Order of two Bloch levels at Z in a tetragonal lattice with space group P4₂22

A particle in the infinite continuum has H = −∇² + V, with

V = 0.2 C₁ + 0.1 C₂ + 0.2 C₃ + 0.2 C₄
C₁ = cos x + cos y
C₂ = cos x cos z − cos y cos z
C₃ = sin x sin y sin z
C₄ = cos 2z

The coordinates are the phases bᵢ·r of the cell's reciprocal basis, so ∇² = ∂x² + ∂y² + 0.75∂z², with energies in units of ħ²b₁²/2m. Reciprocal vectors G = (h, j, l) have integer entries, and |G|² = h² + j² + 0.75l².

At Bloch vector k = (0, 0, 1/2), sector A is even under (x, y, z) → (−x, y, −z), and odd under (y, x, −z + π). Sector B is even under (−x, y, −z), and odd under (−y, −x, −z + π). Bound their lowest levels, E_A and E_B, and Δ = E_B − E_A.

Bounds and percentage ranges are rounded outwards (lower limits down, upper ones up), and each term in a sum's upper bound is rounded up. Percentages and bounds on Δ come from the printed numbers.

Term by term V ≥ −(0.2×2 + 0.1×2 + 0.2×1 + 0.2×1) = −1, and subdividing the cell proves V ≥ v = −0.601.

Sector A has symmetrized waves of kinetic energy 1.1875, 2.1875, 2.6875, …, of which nine are needed.

function | kinetic energy t | mean square
f₁ = sin x sin(z/2) − sin y cos(z/2) | 1.1875 | 1/2
f₂ = cos x sin y cos(z/2) − sin x cos y sin(z/2) | 2.1875 | 1/4
f₃ = sin x sin(3z/2) + sin y cos(3z/2) | 2.6875 | 1/2
f₄ = cos x sin y cos(3z/2) + sin x cos y sin(3z/2) | 3.6875 | 1/4
f₅ = sin 2x sin(z/2) − sin 2y cos(z/2) | 4.1875 | 1/2
f₆ = cos 2x sin y cos(z/2) − sin x cos 2y sin(z/2) | 5.1875 | 1/4
f₇ = sin 2x sin(3z/2) + sin 2y cos(3z/2) | 5.6875 | 1/2
f₈ = sin x sin(5z/2) − sin y cos(5z/2) | 5.6875 | 1/2
f₉ = cos 2x sin y cos(3z/2) + sin x cos 2y sin(3z/2) | 6.6875 | 1/4

C₁f₁ = −f₂ + (1/2) f₅
C₂f₁ = −(1/2) f₂ − (1/2) f₄ − (1/4) f₅ + (1/4) f₇
C₃f₁ = −(1/4) f₁ − (1/4) f₃ − (1/4) f₆ + (1/4) f₉
C₄f₁ = −(1/2) f₃ + (1/2) f₈
Vf₁ = −0.05 f₁ − 0.25 f₂ − 0.15 f₃ − 0.05 f₄ + 0.075 f₅ − 0.05 f₆ + 0.025 f₇ + 0.1 f₈ + 0.05 f₉

So f₁ has energy θ = 1.1875 − 0.05 = 1.1375, and squared couplings (after normalization) w₂ = 0.25²/2 = 0.03125, w₃ = 0.15² = 0.0225, w₄ = 0.05²/2 = 0.00125, w₅ = 0.075² = 0.005625, w₆ = 0.05²/2 = 0.00125, w₇ = 0.025² = 0.000625, w₈ = 0.1² = 0.01 and w₉ = 0.05²/2 = 0.00125. Orthogonal to f₁, H ≥ t + v ≥ 2.1875 − 0.601 = 1.5865. By the Schur complement, any E below 1.5865 with Σ w/(t + v − E) ≤ θ − E is a lower bound. At E = 1.05 the sum is 0.03125/0.5365 + 0.0225/1.0365 + 0.00125/2.0365 + 0.005625/2.5365 + 0.00125/3.5365 + 0.010625/4.0365 + 0.00125/5.0365 ≤ 0.0583 + 0.0218 + 0.0007 + 0.0023 + 0.0004 + 0.0027 + 0.0003 = 0.0865, and θ − E = 0.0875, so E_A ≥ 1.05. Temple's inequality, with variance Σw = 0.07375 and the second level at least 1.5865, gives 1.1375 − 0.07375/0.449 ≥ 0.973. V averages 0 in f₂, so f₁ + u f₂ has energy (1.1375 − 0.25 u + 1.09375 u²)/(1 + 0.5 u²), and u = 0.23 gives E_A ≤ 1.109.

Sector B starts at t = 1.1875, 2.1875, 2.6875, …, of which nine are needed.

function | t | mean square
g₁ = sin x sin(z/2) + sin y cos(z/2) | 1.1875 | 1/2
g₂ = cos x sin y cos(z/2) + sin x cos y sin(z/2) | 2.1875 | 1/4
g₃ = sin x sin(3z/2) − sin y cos(3z/2) | 2.6875 | 1/2
g₄ = cos x sin y cos(3z/2) − sin x cos y sin(3z/2) | 3.6875 | 1/4
g₅ = sin 2x sin(z/2) + sin 2y cos(z/2) | 4.1875 | 1/2
g₆ = cos 2x sin y cos(z/2) + sin x cos 2y sin(z/2) | 5.1875 | 1/4
g₇ = sin 2x sin(3z/2) − sin 2y cos(3z/2) | 5.6875 | 1/2
g₈ = sin x sin(5z/2) + sin y cos(5z/2) | 5.6875 | 1/2
g₉ = cos 2x sin y cos(3z/2) − sin x cos 2y sin(3z/2) | 6.6875 | 1/4

C₁g₁ = g₂ + (1/2) g₅
C₂g₁ = (1/2) g₂ + (1/2) g₄ − (1/4) g₅ + (1/4) g₇
C₃g₁ = (1/4) g₁ + (1/4) g₃ − (1/4) g₆ + (1/4) g₉
C₄g₁ = −(1/2) g₃ + (1/2) g₈
Vg₁ = 0.05 g₁ + 0.25 g₂ − 0.05 g₃ + 0.05 g₄ + 0.075 g₅ − 0.05 g₆ + 0.025 g₇ + 0.1 g₈ + 0.05 g₉

Here θ = 1.1875 + 0.05 = 1.2375, and w₂ = 0.25²/2 = 0.03125, w₃ = 0.05² = 0.0025, w₄ = 0.05²/2 = 0.00125, w₅ = 0.075² = 0.005625, w₆ = 0.05²/2 = 0.00125, w₇ = 0.025² = 0.000625, w₈ = 0.1² = 0.01 and w₉ = 0.05²/2 = 0.00125. E must stay below 2.1875 − 0.601 = 1.5865. At E = 1.155 the sum is 0.03125/0.4315 + 0.0025/0.9315 + 0.00125/1.9315 + 0.005625/2.4315 + 0.00125/3.4315 + 0.010625/3.9315 + 0.00125/4.9315 ≤ 0.0725 + 0.0027 + 0.0007 + 0.0024 + 0.0004 + 0.0028 + 0.0003 = 0.0818, and θ − E = 0.0825, so E_B ≥ 1.155. Temple's inequality, with variance Σw = 0.05375, gives 1.2375 − 0.05375/0.349 ≥ 1.083. V averages 0 in g₂, so g₁ + u g₂ has energy (1.2375 + 0.25 u + 1.09375 u²)/(1 + 0.5 u²), and u = −0.25 gives E_B ≤ 1.206.

So far 0.046 ≤ Δ ≤ 0.156, which already puts A lower. Now let P project on a sector's n functions of least kinetic energy, listed above or not. Ritz's upper bound ignores the rest. Schur's lower bound keeps the couplings to them, but lowers V to −0.601 among them. Aronszajn's lowers W = V + 0.601 ≥ 0 to WP(PWP)⁻¹PW, and also bounds the second level, which Temple's inequality needs.

sector | n | Ritz (upper) | Schur | Aronszajn | Temple | (upper − best lower)/splitting | time
A | 1 | 1.138 | 1.051 | 1.061 | 1.001 | 71% | 4 ms
A | 3 | 1.0958 | 1.0895 | 1.0896 | 1.0763 | 5.7% | 4 ms
A | 7 | 1.0935 | 1.0900 | 1.0900 | 1.0804 | 3.2% | 5 ms
A | 18 | 1.090428 | 1.090413 | 1.090413 | 1.090318 | 0.014% | 5 ms
A | 42 | 1.09041474 | 1.09041472 | 1.09041472 | 1.09041466 | 1.8×10⁻⁵% | 8 ms
B | 1 | 1.238 | 1.155 | 1.163 | 1.120 | 69% | 4 ms
B | 3 | 1.2045 | 1.1985 | 1.1986 | 1.1846 | 5.4% | 5 ms
B | 7 | 1.2019 | 1.1990 | 1.1990 | 1.1905 | 2.7% | 5 ms
B | 18 | 1.1993916 | 1.1993893 | 1.1993893 | 1.1993703 | 0.0021% | 5 ms

Hence 0.10897456 ≤ Δ ≤ 0.10897688, and A is lower. Among all the levels at this k (uncertified), E_A is band 3 and E_B is band 9.

First-order perturbation theory gives Δ = 0.1. Second order gives 1.1375 − 0.03125/1 − 0.0225/1.5 − 0.00125/2.5 − 0.005625/3 − 0.00125/4 − 0.010625/4.5 − 0.00125/5.5 ≈ 1.085974 for A, which is provably too low, by about 4.1% of |Δ|. For B it gives 1.2375 − 0.03125/1 − 0.0025/1.5 − 0.00125/2.5 − 0.005625/3 − 0.00125/4 − 0.010625/4.5 − 0.00125/5.5 ≈ 1.199307, which is provably too low, by 0.075% to 0.078% of |Δ|.

Against E_B ≈ 1.199390 (from a more precise calculation), at n = 7 the Ritz value, 1.201876, is 0.002486 too high and the Schur bound, 1.199047, is 0.000343 too low. The omitted part of the state has mean kinetic energy 5.8 and mean potential −0.06 (uncertified), where the bound assumes −0.601. Giving every omitted function the least of their kinetic energies, 5.6875, makes the Schur bound 1.198968, which multiplies its error by 1.2. Using the floor −1 instead makes the Schur bound 1.198731, which multiplies its error by 1.9.